An off-centre donor in a flat parabolic wire and a perpendicular magnetic field

The confinement has ω_x = 1, and B = 1 lies along z. In effective atomic units and without spin, H = ½(p + A)² + ½(x − 2)² − 1/r, with A = (0, x). Enclose E, the lowest level, in the 2D continuum.

Bounds, including intermediate ones, are rounded outwards (lower ones down, upper ones up), and each ε up to which W ≥ 0 is proved is rounded down. Gaps and percentages come from the printed numbers.

Expanded, H = H₀ − 1/r with H₀ = ½p² + x² − 2x + x p_y + 2. Its normal modes have Ω⁴ − 2Ω² = 0, or Ω = 0 and 1.4142. So its spectrum starts at E₀ ≈ 0.7071.

By the diamagnetic inequality, 0.49(p + A)² − 1/r ≥ −2/0.98. The rest of H is at least 0.0714, so E ≥ −1.9695. Giving 0.165p² to the attraction puts its level n = 1/2 at −2/0.33. Then H₀ − 0.165p² has Ω⁴ − 1.34Ω² = 0, or Ω = 0 and 1.1576; and a classical minimum of −33/17, so it's at least −1.3624. Together, E ≥ −7.4231. From above, the trial function e^(−λr) with n, m = 1/2, 0 has ⟨H⟩ = 0.5λ² − 2λ + 2 + 0.75/λ², and λ = 2.2 gives E ≤ 0.1750.

To prove E ≥ ε, show that H − ε has no negative eigenvalue. For a share t of the kinetic energy, write H − ε = [t(p² + λ²)/2 − 1/r] + W. The bracket is diagonal in the Sturmians, which are Coulomb functions with the common exponent λ and ⟨1/r⟩ = 1. Its entries are tλn − 1, with n = radial nodes + |m| + ½, so only the first few are negative. If W ≥ 0, then W ≥ WP(PWP)⁻¹PW for any projector P (Aronszajn), and with P on a few Sturmians that leaves a finite matrix. For one function φ, with w = ⟨s, Wφ⟩ on each Sturmian s, the determinant changes sign, so that one negative eigenvalue is lifted, if ⟨φ, Wφ⟩ + Σw²/(tλn − 1) < 0. Sturmians left out of a table have w = 0.

Take t = 0.24, λ = 3 and ε = −1.6. Then H₀ − 0.12p² has Ω⁴ − 1.52Ω² = 0, or Ω = 0 and 1.23288; and a classical minimum of −12/13, so it's at least −0.30664. That is at least ε + tλ²/2 = −0.52, so W ≥ 0. For the single Sturmian φ with n, m = 1/2, 0,
  Wφ = [1.14/r − 0.9 + x² − 2x + x p_y]φ.
The table has each operator's element between s and φ at λ = 1. By scaling, w is their sum with the weights −0.9/3 = −0.3, 1/3³ ≈ 0.037037, −2/3² ≈ −0.22222 and 1/3 ≈ 0.33333, plus 1.14 for s = φ.
s (n, m) | overlap | x² | x | x p_y | w | tλn − 1 | w²/(tλn − 1)
1/2, 0 | 1/2 | 3/8 | 0 | 0 | 1.004 | −0.64 | −1.575
3/2, 0 | −1/2 | −9/8 | 0 | 0 | 0.1083 | 0.08 | 0.1466
3/2, 1 | 0 | 0 | 3√2/8 | 0 | −0.1178 | 0.08 | 0.1735
3/2, −1 | 0 | 0 | 3√2/8 | 0 | −0.1178 | 0.08 | 0.1735
5/2, 0 | 0 | 9/8 | 0 | 0 | 0.04167 | 0.8 | 0.0022
5/2, 1 | 0 | 0 | −√6/8 | 0 | 0.06804 | 0.8 | 0.0058
5/2, −1 | 0 | 0 | −√6/8 | 0 | 0.06804 | 0.8 | 0.0058
5/2, 2 | 0 | 5√6/16 | 0 | √6/8 | 0.1304 | 0.8 | 0.02126
5/2, −2 | 0 | 5√6/16 | 0 | −√6/8 | −0.07371 | 0.8 | 0.0068
7/2, 0 | 0 | −3/8 | 0 | 0 | −0.01389 | 1.52 | 1.3e-4
7/2, 2 | 0 | −√30/16 | 0 | 0 | −0.01268 | 1.52 | 1.1e-4
7/2, −2 | 0 | −√30/16 | 0 | 0 | −0.01268 | 1.52 | 1.1e-4
The last column and ⟨φ, Wφ⟩ = 1.004 add up to −0.035 < 0. That lifts the bracket's only negative entry, so E ≥ −1.6.

Now P takes all Sturmians with n ≤ N. The upper bound is Rayleigh–Ritz's in the same shells, with its own λ, and both are checked in interval arithmetic.
N | functions | λ | t | lower | upper | gap/binding | seconds, given λ
1/2 | 1 | 2.9 | 0.25 | −1.5 | 0.18 | 2.0 | 0.01
3/2 | 4 | 2.7 | 0.19 | −0.77 | −0.02 | 0.88 | 0.01
5/2 | 9 | 2.7 | 0.15 | −0.37 | −0.091 | 0.33 | 0.01
9/2 | 25 | 3 | 0.119 | −0.185 | −0.132 | 0.062 | 0.02
13/2 | 49 | 3 | 0.115 | −0.157 | −0.1423 | 0.017 | 0.03
19/2 | 100 | 3 | 0.114 | −0.1477 | −0.14559 | 0.0025 | 0.06
27/2 | 196 | 4 | 0.079 | −0.14615 | −0.145988 | 1.9e-4 | 0.08
39/2 | 400 | 4 | 0.079 | −0.1460125 | −0.14601032 | 2.6e-6 | 0.3
51/2 | 676 | 5 | 0.056 | −0.146010552 | −0.146010518 | 4.0e-8 | 1
With E₀ ≈ 0.7071067812, the binding energy obeys 0.853117299 ≤ E₀ − E ≤ 0.853117334, and relative gaps use its lower end. The earlier lower bounds fall short of the best upper one by 214% (diamagnetic inequality), 853% (shared kinetic energy) and 170% (one-function projection).

Perturbation theory from −2 adds 2.1875 at first order, and −0.03882 (|m| = 0), −21/64 (|m| = 1) and −0.06763 (|m| = 2) at second order. Its total, −0.247, is below the best lower bound by 12% of the binding energy.

Keeping only the lowest angular momenta, at N = 27/2 and the same λ, with t searched afresh:
max abs(m) | its weight in ψ at N = 51/2 (uncertified) | lower | upper
0 | 0.7892 | −1.4 | 0.17
1 | 0.1197 | −0.62 | −0.03
2 | 0.0556 | −0.30 | −0.105
3 | 0.0221 | −0.184 | −0.130
4 | 0.0090 | −0.162 | −0.1396

At N = 27/2 and λ = 4, a small t leaves more Sturmians with tλn < 1, and a large t makes W ≥ 0 fail sooner:
t | 1/(tλ) | W ≥ 0 is proved up to ε = | lower
0.008 | 31.3 | 0.6240 | none found
0.02 | 12.5 | 0.4983 | −0.1530
0.04 | 6.25 | 0.2858 | −0.14650
0.079 | 3.16 | −0.1411 | −0.14615
0.15 | 1.67 | −0.9767 | −0.977

The best Ritz function's moments (uncertified), with the first trial's in brackets, are ⟨1/r⟩ ≈ 3.15 (4.40), ⟨x²⟩ ≈ 0.604 (0.155), ⟨y²⟩ ≈ 0.277 (0.155), ⟨x⟩ ≈ 0.443 (0) and ⟨L_z⟩ ≈ −0.296 (0).

Varying the offset, which leaves E₀ the same:
offset | binding at least | at most
0.2 | 2.56526 | 2.56527
1.2 | 1.93916 | 1.93918
2 | 0.85311 | 0.85312
2.6 | 0.3413 | 0.3478

The lowest level of H + gx is concave in g, and its slope is the mean ⟨x⟩. So the chords between lower bounds at ±g and E ≤ −0.146010518 enclose that mean.
g | lower at g | lower at −g | mean ≥ | ≤
0.6 | 0.016848751 | −1.016013000 | 0.2 | 1.5
0.06 | −0.121253958 | −0.174817810 | 0.412 | 0.481
0.006 | −0.143374062 | −0.148687009 | 0.4394 | 0.4461